A ground-state bootstrap for a spin-½ chain with XIZ, XX and YY terms

Each site n ∈ ℤ has a spin ½, with Pauli matrices Xₙ, Yₙ, Zₙ, and

H = Σₙ [−XₙZₙ₊₂ + 0.5 XₙXₙ₊₁ + YₙYₙ₊₁].

Without a trial state, bound ⟨XₙZₙ₊₂⟩ and the energy per site, e, in every translation-invariant ground state.

Bounds are rounded outwards (lower ones down, upper ones up). Widths and percentages come from the printed bounds.

A ground state is stationary and no local operator A can lower its energy, so ⟨[H, A]⟩ = 0 and ⟨A†[H, A]⟩ ≥ 0. Here

[H, Xₙ] = 2i(−Yₙ₋₁Zₙ − ZₙYₙ₊₁ − Xₙ₋₂Yₙ),
[H, Yₙ] = 2i(0.5Xₙ₋₁Zₙ + 0.5ZₙXₙ₊₁ + Xₙ₋₂Xₙ − ZₙZₙ₊₂),
[H, Zₙ] = 2i(−0.5Xₙ₋₁Yₙ + Yₙ₋₁Xₙ + XₙYₙ₊₁ − 0.5YₙXₙ₊₁ + YₙZₙ₊₂).

A semidefinite program over locally translation-invariant density matrices on four spins gives only ⟨XₙZₙ₊₂⟩ ≥ −1. Each line adds one equation, or the real part of one inequality, rescaled and with its strings translated to the origin. It was picked for its gain and brevity, from up to 12 violated ones tried at that step. Its value at the previous optimum and the program's new bound follow.
- A = 3Y₁Y₂ + Z₁X₂: ⟨4X₁X₂ + 2Y₁Y₂ − 6Z₁Z₂ − 35X₁Z₃⟩ ≤ 0 (was 35.00), and now ⟨XₙZₙ₊₂⟩ ≥ −0.169.
- A = 2X₁ − X₂ + 2iZ₁Y₂: ⟨4X₁Z₂ − 18Y₁Y₂ − 4Z₁Z₂ + 17X₁Z₃ − 8Y₁Y₃⟩ ≥ 8 (was −11.39), and now ⟨XₙZₙ₊₂⟩ ≥ −0.071.
- A = 2Y₁ − 2Y₂ + iX₁Z₂: ⟨9X₁X₂ + 4Z₁Z₂ + 2X₁X₃ − 18X₁Z₃ − 8X₁Z₄⟩ ≤ −2 (was 5.42), and now ⟨XₙZₙ₊₂⟩ ≥ −0.067.
- A = 2Y₂ + iX₁X₂ + 2iY₁Y₂: ⟨2X₁X₂ + 3X₁Z₂ + Y₁Y₂ − Z₁X₂ + 2X₁X₃ − 13X₁Z₃ − 2Z₁Z₃ + 2X₁Z₄⟩ ≤ 0 (was 1.34), and now ⟨XₙZₙ₊₂⟩ ≥ −0.062.

Starting afresh from e ≤ 1.431:
- A = X₁ + iZ₁Y₂: ⟨X₁X₂ + 4Y₁Y₂ − 4X₁Z₃ + 2Y₁Y₃⟩ ≤ −2 (was 7.58), and now e ≤ 0.054.
- A = Y₁ + 2iX₁Z₂ − 2iZ₁X₂: ⟨9X₁X₂ − 4X₁Z₂ + 14Y₁Y₂ + 4Z₁Z₂ + 2X₁X₃ − 18X₁Z₃ − 16Y₁Y₃ − 4X₁Z₄⟩ ≤ −2 (was 17.36), and now e ≤ −0.221.
- A = Z₁ − 2Z₂ + iY₁X₂: ⟨10X₁X₂ − 2X₁Z₂ + 14Y₁Y₂ − 4Z₁Z₂ + X₁X₃ − 8X₁Z₃ + 4Y₁Y₃⟩ ≤ −5 (was −0.53), and now e ≤ −0.277.
No short condition was found that clearly improves ⟨XₙZₙ₊₂⟩ ≤ 1.

The state may be averaged over complex conjugation and over the Pauli strings that commute with H, which settles many equations. With the remaining ones that fit the window (for single strings A within it), and the inequalities of all A on k adjacent spins, the bounds are as follows. Widths are those of e, relative to the estimate |e| ≈ 1.22825 from the trial state below.

spins | k | equations | ⟨XₙZₙ₊₂⟩ | e | width / |e| | time
3 | 1 | 1 | −0.334 to 1 | −1.489 to 0.001 | 121% | 0.07 s
4 | 2 | 2 | 0.010 to 1 | −1.489 to −0.378 | 90% | 0.1 s
5 | 3 | 16 | 0.212 to 0.639 | −1.279 to −0.697 | 47% | 0.7 s
6 | 3 | 57 | 0.224 to 0.605 | −1.277 to −0.710 | 46% | 8 s

A matrix-product state of bond dimension 32 has ⟨XₙZₙ₊₂⟩ = 0.3411 and proves e ≤ −1.22825. On six spins:

conditions | ⟨XₙZₙ₊₂⟩
equations only | −0.654 to 0.652
equations, k = 1 | −0.199 to 0.652
equations, k = 2 | 0.045 to 0.652
equations, k = 3 | 0.224 to 0.605
e ≤ −1.22825 only | 0.195 to 0.509
equations, k = 3, e ≤ −1.22825 | 0.289 to 0.427

On six spins positivity alone gives e ≥ −1.277, and commutators add nothing to these digits. Without a trial state, the best bounds are 0.224 ≤ ⟨XₙZₙ₊₂⟩ ≤ 0.605 and −1.277 ≤ e ≤ −0.710. They come from the first table's row for six spins. The programs' certificates are not printed.